A one-dimensional cluster A₂BC with contact forces

The real line holds two bosons A of mass 1, one particle B of mass 1 and one particle C of mass 2. H = Σpᵢ²/2mᵢ + Σgᵢⱼδ(xᵢ − xⱼ) over six pairs (ħ = 1), where g(AA) = 2, g(AB) = −2, g(AC) = −1 and g(BC) = −1. Is A₂BC stable, and where is the bottom E of its spectrum?

Decimal bounds, including those on the margin of stability, are rounded outwards (lower ones down, upper ones up). Percentages come from the printed bounds.

A pair of reduced mass μ has the cusp exp(−κ|x|), with κ = −μg: κ(AA) = −2 × 1/2 = −1, κ(AB) = 2 × 1/2 = 1, κ(AC) = 1 × 2/3 = 2/3 and κ(BC) = 1 × 2/3 = 2/3. So AB is bound at −½ × 1 × 2 = −1, AC is bound at −½ × 2/3 × 1 = −1/3 and BC is bound at −½ × 2/3 × 1 = −1/3.

Hall–Post: the internal kinetic energy is the sum of the pairs' relative ones with weights (mᵢ + mⱼ)/5, and each weight divides that pair's energy. Dropping the AA repulsion leaves E ≥ −2 × 1/(2/5) − 2 × (1/3)/(3/5) − (1/3)/(3/5) = −20/3 ≥ −6.6667.

Barta: E is at least the least Hψ/ψ of any positive ψ. The product ψ of the six cusps cancels every δ, and decays in each gap at the rate a = Σκ of the pairs spanning it. With vᵢ = −∂ᵢ ln ψ/mᵢ, the six orderings up to reflection have
ordering | a | v | Hψ/ψ = −Σ½mv² | probability
AABC | 2/3, 10/3, 2 | −2/3, −8/3, 4/3, 1 | −2/9 − 32/9 − 8/9 − 1 = −17/3 | 4/57
AACB | 2/3, 10/3, 8/3 | −2/3, −8/3, 1/3, 8/3 | −2/9 − 32/9 − 1/9 − 32/9 = −67/9 | 1/19
ABAC | 2/3, 4/3, 2 | −2/3, −2/3, −2/3, 1 | −2/9 − 2/9 − 2/9 − 1 = −5/3 | 10/57
ABCA | 2/3, 4/3, 2/3 | −2/3, −2/3, 1/3, 2/3 | −2/9 − 2/9 − 1/9 − 2/9 = −7/9 | 10/19
ACAB | 2/3, 4/3, 8/3 | −2/3, −1/3, −4/3, 8/3 | −2/9 − 1/9 − 8/9 − 32/9 = −43/9 | 5/38
BAAC | 8/3, 4/3, 2 | −8/3, 4/3, −2/3, 1 | −32/9 − 8/9 − 2/9 − 1 = −17/3 | 5/114
The least value, in AACB, proves E ≥ −67/9 ≥ −7.4445. The probabilities go as 1/Πa, and averaging gives E ≤ −45/19 ≤ −2.3684.

The v need not be a gradient. Squaring ∂ᵢ + mᵢvᵢ proves E ≥ −max Σ½mv² whenever the separation speeds of two neighbours, before and after their exchange, add up to at least −2g: −4 for AA, 4 for AB, 2 for AC and 2 for BC. The optimum rounds to this, with v reversed and negated in mirror images.
ordering | v | Σ½mv²
AABC | −0.18, −2.18, 0.56, 0.9 | 3.3592
AACB | 0, −1.92, 0.09, 1.75 | 3.38255
ABAC | −1.74, −0.93, 0.33, 1.17 | 3.3696
ABCA | −1.87, −0.57, 0.43, 1.59 | 3.35985
ACAB | −1.02, −0.42, −0.43, 2.27 | 3.3655
BAAC | −1.91, 1.28, −0.72, 0.68 | 3.36485
In ABCA, for instance, AB has 1.3 + 2.7 = 4 with BACA, BC has 1 + 1 = 2 with ACBA and CA has 1.16 + 0.84 = 2 with ABAC. Hence E ≥ −3.38255.

For an upper bound, let the rate in a gap depend freely on the two groups that it separates: a = 1.2 for A–ABC, 2.3 for B–A₂C, 2 for C–A₂B, 3 for A₂–BC and 1.9 for AB–AC.
ordering | probability | v | Σ½mv² | contacts Σga
AABC | 0.1208 | −1.2, −1.8, 1, 1 | 3.840 | 2.4 − 6 − 2 = −5.6
AACB | 0.1051 | −1.2, −1.8, 0.35, 2.3 | 5.108 | 2.4 − 3 − 2.3 = −2.9
ABAC | 0.1908 | −1.2, −0.7, −0.1, 1 | 1.970 | −2.4 − 3.8 − 2 = −8.2
ABCA | 0.3179 | −1.2, −0.7, 0.35, 1.2 | 1.808 | −2.4 − 1.9 − 1.2 = −5.5
ACAB | 0.1659 | −1.2, −0.35, −0.4, 2.3 | 3.568 | −1.2 − 1.9 − 4.6 = −7.7
BAAC | 0.0995 | −2.3, 0.4, −0.1, 1 | 3.730 | −4.6 + 3.8 − 2 = −2.8
The unrounded entries give E ≤ −2.9361, and sums of 3, 8 and 24 such functions, with identical particles told apart and then symmetrized, give −3.0349, −3.0593 and −3.0638 (1.3 s).

Against E ≤ −3.0638, relative gaps are 118% for Hall–Post, 143% for Barta and 9.9% for the unrounded v, whose bound is −3.3667 (10 ms). Dropping the AA repulsion lowers that to −4.254. Uncertified, the optimum's multipliers (and the trial state) give probability 0.213 (0.283) to ABCA, 0.176 (0.185) to ACAB and 0.145 (0.184) to ABAC, the trial state's three likeliest orderings, while ⟨δ⟩ is 0.11 (0.37) for AA, 1.04 (1.00) for AB, 0.84 (0.89) for AC and 1.11 (1.09) for BC.

The same bound on the fragments gives thresholds of at least −2.1672 for A + ABC, at least −1.7778 for C + A₂B, −4/3 for AB + AC, at least −0.5359 for B + A₂C and −1/3 for A₂ + BC. So A₂BC is stable, by at least 0.8966, or about 29% of |E|.